Ising model on the checkerboard lattice, with J₁, J₂, J₂′, J₃, J₅ and J₅′

The infinite checkerboard lattice consists of the integer points (x, y) with x + y odd, with metric R² = x² + y². Only symmetries that also keep the grid of points with x and y both even count. Each site has a spin σ = ±1, and H = Σ J σᵢσⱼ, counting each pair once, with couplings labelled by symmetry class.

class | R² | example | pairs per site
1 | 2 | (1,0) to (0,1) | 2
2 | 4 | (−1,0) to (1,0) | 1
2′ | 4 | (0,1) to (2,1) | 1
3 | 8 | (−1,0) to (1,2) | 2
5 | 16 | (−3,0) to (1,0) | 1
5′ | 16 | (0,1) to (4,1) | 1

Bound the ground-state energy per site, E₀, for (J₁, J₂, J₂′, J₃, J₅, J₅′) = (6, 3, 1, −1, −5, 5), (3, 1, 2, 1, 1, −2), (4, 4, −3, 4, 3, −1) and (3, 1, −1, 1, 1, −1).

With spatial averages C = ⟨σᵢσⱼ⟩, the energy per site is E = 2J₁C₁ + J₂C₂ + J₂′C₂′ + 2J₃C₃ + J₅C₅ + J₅′C₅′. An inequality that holds in every state of a small cluster can be averaged over all the cluster's symmetry images. That makes it a linear constraint on these moments in any configuration, periodic or not. Below, a, b, c, … are the values on a cluster's sites, in order, and brackets give the classes of their pairs. Each step adds a constraint that the last optimum violates, and minimizes E again. The steps were picked from a wider search, with the final certificate known.

For (6, 3, 1, −1, −5, 5), E = 12C₁ + 3C₂ + C₂′ − 2C₃ − 5C₅ + 5C₅′. Term by term, E ≥ −28 at the moments (C₁, C₂, C₂′, C₃, C₅, C₅′) = (−1, −1, −1, 1, 1, −1).
On the right triangle a (−1,0), b (1,0), c (0,1) [ac, bc in class 1; ab in 2], ⟨(a+b+c)²⟩ = 3 + 4C₁ + 2C₂ ≥ 1, as the sum is odd, so L₁ = 1 + 2C₁ + C₂ ≥ 0. It was −2 at the last optimum; now linear programming gives E ≥ −22 at (−1, 1, −1, 1, 1, −1).
On the right triangle a (0,−1), b (−2,1), c (2,1) [ab, ac in 3; bc in 5′], (b+c−a)² ≥ 1 gives L₂ = 1 − 2C₃ + C₅′ ≥ 0. It was −2; now E ≥ −20 at (−1, 1, −1, 0, 1, −1).
On (1,0), (0,1), (2,1) [ab, ac in 1; bc in 2′], (a+b+c)² ≥ 1 gives L₃ = 1 + 2C₁ + C₂′ ≥ 0. It was −2; now E ≥ −18 at (−1, 1, 1, 0, 1, −1).
On (−2,1), (0,1), (2,1) [ab, bc in 2′; ac in 5′], (a−b+c)² ≥ 1 gives L₄ = 1 − 2C₂′ + C₅′ ≥ 0. It was −2; now E ≥ −16 at (−1/2, 0, 0, 0, 1, −1).
On the parallelogram a (3,0), b (−1,0), c (0,1), d (4,1) [bc, da in 1; ab in 5; cd in 5′], one of a = b, b ≠ c, c ≠ d, d ≠ a must fail. Their failure rates obey (1 − C₅)/2 + 2(1 + C₁)/2 + (1 + C₅′)/2 ≥ 1, or L₅ = 2 + 2C₁ − C₅ + C₅′ ≥ 0. It was −1; now E ≥ −14 at (0, −1, −1, 0, 1, −1).
On the sites of L₄, (a+b+c)² ≥ 1 gives L₆ = 1 + 2C₂′ + C₅′ ≥ 0. It was −2; now E ≥ −13 at (0, −1, 0, 0, 1, −1).
The certificate is E + 13 = 3L₁ + L₂ + 3L₅ + (1/2)L₆ + 2(1 − C₅) + (1/2)(1 + C₅′), in which no term is negative. From above, a search of periodic cells suggests σ = −1 only at (−1,−2), (3,−2), (−2,−1), (4,−1), (1,0), (5,0), (0,1), (2,1), (1,2), (5,2), (−2,3), (4,3), (−1,4), (3,4), (0,5), (2,5), with periods (8,0), (0,8) (32-site 4×4 cell). Per cell 32 of 64, 32 of 32, 16 of 32, 32 of 64, 0 of 32 and 32 of 32 pairs are antiparallel, which matches the optimum, so E₀ = −13.
Relative to the ordering energy (a uniformly random configuration’s energy minus this one’s), 13, the gap went 115%, 69%, 54%, 38%, 23%, 7.7%, 0, and dropping one constraint reopens it to 23% (L₁), 15% (L₂), 23% (L₅) or 7.7% (L₆). For general couplings the multipliers are J₂ on L₁, −J₃ on L₂, J₁ − J₂ on L₅, J₂′/2 on L₆, J₂ − J₁ − J₅ on (1 − C₅) and (2J₂ + 2J₃ + 2J₅′ − 2J₁ − J₂′)/2 on (1 + C₅′). Varying J₃ alone, the proof holds for −3/2 ≤ J₃ ≤ 0.

For (3, 1, 2, 1, 1, −2), E = 6C₁ + C₂ + 2C₂′ + 2C₃ + C₅ − 2C₅′. With L₁ to L₆, E ≥ −8 at (−1, 1, 1, −1, −1, 1).
On (0,−1), (1,0), (2,1) [ab, bc in 1; ac in 3], (a+b+c)² ≥ 1 gives L₇ = 1 + 2C₁ + C₃ ≥ 0. It was −2, but (0, −1, −1, −1, −1, 1) still reaches −8.
On (−1,0), (3,0), (1,2) [ac, bc in 3; ab in 5], (a+b+c)² ≥ 1 gives L₈ = 1 + 2C₃ + C₅ ≥ 0. It was −2; now E ≥ −6 at (−1/2, 0, 0, 0, −1, 1).
On the parallelogram a (0,1), b (4,1), c (3,0), d (−1,0) [bc, da in 1; cd in 5; ab in 5′], one of a = b, b ≠ c, c ≠ d, d ≠ a must fail. Their failure rates obey (1 − C₅′)/2 + 2(1 + C₁)/2 + (1 + C₅)/2 ≥ 1, or L₉ = 2 + 2C₁ + C₅ − C₅′ ≥ 0. It was −1, but (−1/3, −1/3, −1/3, −1/3, −1/3, 1) still reaches −6.
On the centred square a (0,−1), b (2,−1), c (1,0), d (0,1), e (2,1) [ac, bc, cd, ce in 1; ad, be in 2; ab, de in 2′; ae, bd in 3], ⟨(a+b+c+d+e)²⟩ = 5 + 8C₁ + 4C₂ + 4C₂′ + 4C₃ ≥ 1, so L₁₀ = 1 + 2C₁ + C₂ + C₂′ + C₃ ≥ 0. It was −2/3; now E ≥ −16/3 at (−1/3, 1/3, −1/3, −1/3, −1/3, 1).
On a (−1,0), b (1,0), c (−2,1), d (0,1), e (2,1), f (1,2) [ac, ad, bd, be, df, ef in 1; ab in 2; bf, cd, de in 2′; af in 3; ae, bc, cf in a further class 4, with R² = 10; ce in 5′], ⟨(a+b−c+d+2e+f)²⟩ = 9 + 12C₁ + 2C₂ + 4C₂′ + 2C₃ − 4C₅′ ≥ 1, so L₁₁ = 4 + 6C₁ + C₂ + 2C₂′ + C₃ − 2C₅′ ≥ 0. It was −2/3; now E ≥ −5 at (0, 0, −1, 0, −1, 1).
The certificate is E + 5 = (1/2)L₃ + (1/2)L₈ + (1/2)L₉ + (1/2)L₁₀ + (1/2)L₁₁ + (1/2)(1 − C₅′). Take σ = −1 only at (3,−2), (5,−2), (0,−1), (4,−1), (−1,0), (1,0), (0,1), (4,1), (3,2), (5,2), (−2,3), (2,3), (−1,4), (1,4), (−2,5), (2,5), with periods (8,0), (0,8) (32-site 4×4 cell). Per cell 32 of 64, 16 of 32, 32 of 32, 32 of 64, 32 of 32 and 0 of 32 pairs are antiparallel, which matches the optimum, so E₀ = −5.
Relative to the ordering energy, 5, the gap went 60%, 60%, 20%, 20%, 6.7%, 0, and dropping one constraint reopens it to 20% (L₈) or 6.7% (L₁₁). Dropping just L₃, L₉ or L₁₀ costs nothing. As C₂′ = −1 + 2L₃ + L₁₀ − L₁₁ + 2(1 − C₅′), and C₂′ ≥ −1 always, any configuration within ε of E₀ has −1 ≤ C₂′ ≤ −1 + 4ε.

For (4, 4, −3, 4, 3, −1), E = 8C₁ + 4C₂ − 3C₂′ + 8C₃ + 3C₅ − C₅′. With L₁ to L₁₁, E ≥ −13 at (0, −1, 1, −1, 1, 1).
The certificate is E + 13 = 4L₁ + 3L₈ + 3(1 − C₂′) + 2(1 + C₃) + (1 − C₅′). Take σ = −1 only at (1,0), (0,1), (2,1), (1,2), with periods (4,0), (0,4) (8-site 2×2 cell). Per cell 8 of 16, 8 of 8, 0 of 8, 16 of 16, 0 of 8 and 0 of 8 pairs are antiparallel, which matches the optimum, so E₀ = −13.
Relative to the ordering energy, 13, dropping one constraint reopens the gap to 10% (L₁) or 46% (L₈). The simpler choice of σ = −1 only where x ≡ 1 mod 2 (2-site cell) has moments (−1, 1, 1, 1, 1, 1), so the certificate's nonzero terms are L₈ = 4 and 1 + C₃ = 2, and it lies 3·4 + 2·2 = 16 above the lower bound.

For (3, 1, −1, 1, 1, −1), E = 6C₁ + C₂ − C₂′ + 2C₃ + C₅ − C₅′. With L₁ to L₁₁, E ≥ −16/3 at (−1/3, −1/3, 1, −1/3, −1/3, 1).
On (1,0), (−2,1), (0,1) [ac in 1; bc in 2′; ab in 4], (a−b+c)² ≥ 1 gives 1 + C₁ − C₂′ − C₄ ≥ 0. On a (0,−1), b (−1,0), c (1,0), d (3,0), e (2,1) [ab, ac, ce, de in 1; bc, cd in 2; ae in 3; ad, be in 4; bd in 5], ⟨(a+b+c+d+e)²⟩ = 5 + 8C₁ + 4C₂ + 2C₃ + 2C₅ + 4C₄ ≥ 1, so 2 + 4C₁ + 2C₂ + C₃ + C₅ + 2C₄ ≥ 0. Adding these two with weights 2 and 1 cancels C₄ and leaves L₁₂ = 4 + 6C₁ + 2C₂ − 2C₂′ + C₃ + C₅ ≥ 0. It was −4/3; now E ≥ −14/3 at (−1/3, −1/3, 1/3, −1/3, −1/3, 1).
On (1,0), (0,1), (4,1) [ab in 1; ac in 4; bc in 5′], (a+b−c)² ≥ 1 gives 1 + C₁ − C₅′ − C₄ ≥ 0. On a (0,−1), b (−1,0), c (3,0), d (2,1), e (1,2) [ab, cd, de in 1; ad, be, ce in 3; ac, ae, bd in 4; bc in 5], ⟨(a+b+c+d+e)²⟩ = 5 + 6C₁ + 6C₃ + 2C₅ + 6C₄ ≥ 1, so 2 + 3C₁ + 3C₃ + C₅ + 3C₄ ≥ 0. Adding these two with weights 3 and 1 cancels C₄ and leaves L₁₃ = 5 + 6C₁ + 3C₃ + C₅ − 3C₅′ ≥ 0. It was −4/3; now E ≥ −30/7 at (−3/7, −1/7, 1/7, −1/7, −5/7, 3/7).
On a (0,−1), b (2,−1), c (4,−1), d (1,0), e (3,0), f (0,1), g (4,1), k (1,2), l (3,2), m (0,3), o (2,3), p (4,3), add these lines, whose means follow the arrows:
  2(ad + bd + be + ce + km + ko + lo + lp) + df + eg + fk + gl → 20C₁
  −(dk + el) → −2C₂′
  2(bf + bg + dl + ek + fo + go) → 12C₃
  4bo + am + cp → 6C₅
  −2(ac + mp) → −4C₅′
  2(bk + bl + do + eo) + dg + ef + fl + gk − (ak + cl + dm + ep) − 2(ae + cd + kp + lm) → 0, in class 4
Over 2¹² states the least sum is −16, so L₁₄ = 8 + 10C₁ − C₂′ + 6C₃ + 3C₅ − 2C₅′ ≥ 0. It was −2/7; now E ≥ −64/15 at (−7/15, −1/15, 1/5, −1/15, −3/5, 7/15).
On a (1,−2), b (−1,0), c (3,0), d (0,1), e (2,1), f (1,2) [bd, ce, df, ef in 1; de in 2′; ab, ac, bf, cf in 3; ad, ae, be, cd in 4; bc in 5; af in 5′], ⟨(b+c+d+e+2f−a)²⟩ = 9 + 12C₁ + 2C₂′ + 4C₃ + 2C₅ − 4C₅′ ≥ 1, so L₁₅ = 4 + 6C₁ + C₂′ + 2C₃ + C₅ − 2C₅′ ≥ 0. It was −4/15; now E ≥ −17/4 at (−1/2, 1/4, 1/2, 0, −1/2, 1/2).
The certificate is E + 17/4 = (1/4)L₇ + (1/2)L₁₂ + (1/4)L₁₃ + (1/16)L₁₄ + (1/16)L₁₅. Take σ = −1 only at (1,−2), (3,−2), (−2,−1), (0,−1), (4,−1), (1,0), (3,0), (−2,1), (0,1), (4,1), (1,2), (3,2), (−1,4), (1,4), (3,4), (5,4), with periods (8,0), (0,8) (32-site 4×4 cell). Per cell 48 of 64, 12 of 32, 8 of 32, 32 of 64, 24 of 32 and 8 of 32 pairs are antiparallel, which matches the optimum, so E₀ = −17/4.
Relative to the ordering energy, 17/4, the gap went 25%, 9.8%, 0.84%, 0.39%, 0, and dropping one constraint reopens it to 4.8% (L₇), 11% (L₁₂), 5.9% (L₁₃), 0.84% (L₁₄) or 0.39% (L₁₅). For general couplings the multipliers are (8J₁ − 13J₂ − 6J₂′ − 8J₃ − 6J₅ + 2J₅′)/4 on L₇, J₁ − 2J₂ − J₂′ − 2J₃ on L₉, J₂/2 on L₁₂, (−J₂ − 2J₂′ − 2J₅ − 2J₅′)/4 on L₁₃, (3J₂ + 2J₂′ + 8J₃ + 6J₅ + 2J₅′ − 4J₁)/16 on L₁₄ and (19J₂ + 18J₂′ + 8J₃ + 6J₅ + 2J₅′ − 4J₁)/16 on L₁₅. Varying J₅ alone, the proof holds for 5/6 ≤ J₅ ≤ 7/6. Below 5/6 the structure is beaten by σ = −1 only where x ≡ 1 mod 2 (2-site cell), with moments (−1, 1, 1, 1, 1, 1).

The searches whose results were kept took 0.7 s.